Local energies for the spin-1 XXZ model on a wheel with five spokes

The bonds ⟨ij⟩ are 1–2, 1–5, 1–6, 2–3, 2–6, 3–4, 3–6, 4–5, 4–6, 5–6. H = Σ J [Δ SᵢᶻSⱼᶻ − SᵢˣSⱼˣ − SᵢʸSⱼʸ], in the sector whose total Sᶻ is N below its maximum. Enclose the lowest eigenvalue E₀ for
  (a) N = 6; J = 2; Δ = 0
  (b) N = 6; J = 2; Δ = 1

Bounds are rounded outwards (lower ones down, upper ones up). Percentages come from the rounded numbers as printed.

(a) Label each site by its number m of steps down from Sᶻ = 1, and write each coefficient as ψ times the root of the product of the binomial coefficients C(2, m). No off-diagonal element is positive, so by Perron–Frobenius some ground state is nonnegative and has every symmetry. Up to the site permutations (1 2 3 4 5) and (1 2)(3 5), and flipping all spins, the amplitudes (with their weights) are ψ₁ on 222000 (10), ψ₂ on 221100 (80), ψ₃ on 221010 (40), ψ₄ on 221001 (40), ψ₅ on 220200 (10), ψ₆ on 220101 (40), ψ₇ on 212100 (80), ψ₈ on 211200 (40), ψ₉ on 211110 (160), ψ₁₀ on 211101 (160), ψ₁₁ on 211011 (160), ψ₁₂ on 210201 (40), ψ₁₃ on 111111 (64). The weight w counts the configurations that share an amplitude, times that product. H is symmetric for the squared norm Σ wψ², and ⟨H⟩ = Σ wψ(Hψ)/Σ wψ². On the amplitudes, H acts as
  (Hψ)₁ = −8ψ₂ − 8ψ₄ − 4ψ₆
  (Hψ)₂ = −ψ₁ − 2ψ₃ − 2ψ₄ − ψ₅ − 2ψ₆ − 2ψ₇ − 4ψ₉ − 4ψ₁₀ − 4ψ₁₁
  (Hψ)₃ = −4ψ₂ − 4ψ₄ − 4ψ₇ − 8ψ₁₁
  (Hψ)₄ = −2ψ₁ − 4ψ₂ − 4ψ₃ − 4ψ₆ − 4ψ₁₁
  (Hψ)₅ = −8ψ₂ − 4ψ₆ − 8ψ₈ − 8ψ₁₂
  (Hψ)₆ = −ψ₁ − 4ψ₂ − 4ψ₄ − ψ₅ − 4ψ₇ − 8ψ₁₀
  (Hψ)₇ = −2ψ₂ − 2ψ₃ − 2ψ₆ − 2ψ₇ − 2ψ₈ − 4ψ₉ − 4ψ₁₀ − 4ψ₁₁ − 2ψ₁₂
  (Hψ)₈ = −2ψ₅ − 4ψ₇ − 8ψ₉ − 8ψ₁₀ − 4ψ₁₂
  (Hψ)₉ = −2ψ₂ − 2ψ₇ − 2ψ₈ − 4ψ₉ − 4ψ₁₀ − 4ψ₁₁ − 4ψ₁₃
  (Hψ)₁₀ = −2ψ₂ − 2ψ₆ − 2ψ₇ − 2ψ₈ − 4ψ₉ − 4ψ₁₁ − 2ψ₁₂ − 4ψ₁₃
  (Hψ)₁₁ = −2ψ₂ − 2ψ₃ − ψ₄ − 2ψ₇ − 4ψ₉ − 4ψ₁₀ − 4ψ₁₁ − ψ₁₂
  (Hψ)₁₂ = −2ψ₅ − 4ψ₇ − 4ψ₈ − 8ψ₁₀ − 4ψ₁₁ − 4ψ₁₂
  (Hψ)₁₃ = −10ψ₉ − 10ψ₁₀
The row sums are −20, −22, −20, −18, −28, −22, −24, −26, −22, −22, −20, −26, −20, so E₀ ≥ −28 (Gershgorin).

For any positive ψ, the lowest level is a weighted average of the entry-by-entry ratios Hψ/ψ, as the overlap of ψ with that nonnegative ground state shows. So the least ratio is a lower bound (Barta), while ⟨H⟩ is an upper bound. ψ = (3, 3, 3, 3, 5, 3, 4, 4, 3, 3, 3, 4, 3) gives Hψ = (−60, −70, −64, −54, −100, −72, −78, −90, −70, −72, −63, −94, −60), with ratios of about −20, −23.33, −21.33, −18, −20, −24, −19.5, −22.5, −23.33, −24, −21, −23.5, −20. The least gives E₀ ≥ −24, and ⟨H⟩ = (−1800 − 16800 − 7680 − 6480 − 5000 − 8640 − 24960 − 14400 − 33600 − 34560 − 30240 − 15040 − 11520)/(90 + 720 + 360 + 360 + 250 + 360 + 1280 + 640 + 1440 + 1440 + 1440 + 640 + 576) ≤ −21.9591.

ψ = (11, 13, 11, 10, 20, 14, 15, 18, 14, 14, 12, 18, 13) gives Hψ = (−240, −291, −248, −222, −448, −295, −338, −396, −304, −312, −266, −404, −280), with ratios of about −21.82, −22.38, −22.55, −22.2, −22.4, −21.07, −22.53, −22, −21.71, −22.29, −22.17, −22.44, −21.54. The least gives E₀ ≥ −248/11 ≥ −22.5455, and ⟨H⟩ = (−26400 − 302640 − 109120 − 88800 − 89600 − 165200 − 405600 − 285120 − 680960 − 698880 − 510720 − 290880 − 232960)/(1210 + 13520 + 4840 + 4000 + 4000 + 7840 + 18000 + 12960 + 31360 + 31360 + 23040 + 12960 + 10816) ≤ −22.0963.

Hence −22.5455 ≤ E₀ ≤ −22.0963, a gap of 2.0% of the trial energy's depth below the best unsymmetrized configuration (at 0). Numerically (uncertified) E₀ ≈ −22.1036, so the lower bound has 98% of the slack.

(b) Now
  (Hψ)₁ = −8ψ₂ − 8ψ₄ − 4ψ₆
  (Hψ)₂ = −ψ₁ − 2ψ₂ − 2ψ₃ − 2ψ₄ − ψ₅ − 2ψ₆ − 2ψ₇ − 4ψ₉ − 4ψ₁₀ − 4ψ₁₁
  (Hψ)₃ = −4ψ₂ − 4ψ₄ − 4ψ₇ − 8ψ₁₁
  (Hψ)₄ = −2ψ₁ − 4ψ₂ − 4ψ₃ + 2ψ₄ − 4ψ₆ − 4ψ₁₁
  (Hψ)₅ = −8ψ₂ − 8ψ₅ − 4ψ₆ − 8ψ₈ − 8ψ₁₂
  (Hψ)₆ = −ψ₁ − 4ψ₂ − 4ψ₄ − ψ₅ − 2ψ₆ − 4ψ₇ − 8ψ₁₀
  (Hψ)₇ = −2ψ₂ − 2ψ₃ − 2ψ₆ − 6ψ₇ − 2ψ₈ − 4ψ₉ − 4ψ₁₀ − 4ψ₁₁ − 2ψ₁₂
  (Hψ)₈ = −2ψ₅ − 4ψ₇ − 6ψ₈ − 8ψ₉ − 8ψ₁₀ − 4ψ₁₂
  (Hψ)₉ = −2ψ₂ − 2ψ₇ − 2ψ₈ − 6ψ₉ − 4ψ₁₀ − 4ψ₁₁ − 4ψ₁₃
  (Hψ)₁₀ = −2ψ₂ − 2ψ₆ − 2ψ₇ − 2ψ₈ − 4ψ₉ − 2ψ₁₀ − 4ψ₁₁ − 2ψ₁₂ − 4ψ₁₃
  (Hψ)₁₁ = −2ψ₂ − 2ψ₃ − ψ₄ − 2ψ₇ − 4ψ₉ − 4ψ₁₀ − 4ψ₁₁ − ψ₁₂
  (Hψ)₁₂ = −2ψ₅ − 4ψ₇ − 4ψ₈ − 8ψ₁₀ − 4ψ₁₁ − 10ψ₁₂
  (Hψ)₁₃ = −10ψ₉ − 10ψ₁₀
The row sums are −20, −24, −20, −16, −36, −24, −28, −32, −24, −24, −20, −32, −20, so E₀ ≥ −36.

ψ = (2, 3, 3, 2, 6, 3, 4, 5, 3, 3, 3, 5, 3) gives Hψ = (−52, −74, −60, −48, −164, −74, −98, −126, −78, −82, −63, −134, −60), with ratios of about −26, −24.67, −20, −24, −27.33, −24.67, −24.5, −25.2, −26, −27.33, −21, −26.8, −20. The least gives E₀ ≥ −82/3 ≥ −27.3334, and ⟨H⟩ = (−1040 − 17760 − 7200 − 3840 − 9840 − 8880 − 31360 − 25200 − 37440 − 39360 − 30240 − 26800 − 11520)/(40 + 720 + 360 + 160 + 360 + 360 + 1280 + 1000 + 1440 + 1440 + 1440 + 1000 + 576) ≤ −24.6147.

ψ = (5, 7, 5, 4, 17, 7, 9, 13, 7, 8, 6, 14, 6) gives Hψ = (−116, −170, −128, −102, −436, −180, −230, −324, −180, −192, −144, −350, −150), with ratios of about −23.2, −24.29, −25.6, −25.5, −25.65, −25.71, −25.56, −24.92, −25.71, −24, −24, −25, −25. The least gives E₀ ≥ −180/7 ≥ −25.7143, and ⟨H⟩ = (−5800 − 95200 − 25600 − 16320 − 74120 − 50400 − 165600 − 168480 − 201600 − 245760 − 138240 − 196000 − 57600)/(250 + 3920 + 1000 + 640 + 2890 + 1960 + 6480 + 6760 + 7840 + 10240 + 5760 + 7840 + 2304) ≤ −24.8897.

Hence −25.7143 ≤ E₀ ≤ −24.8897, a gap of 4.9% of the trial energy's depth below the best unsymmetrized configuration (at −8). Numerically E₀ ≈ −24.9091, so the lower bound has 98% of the slack.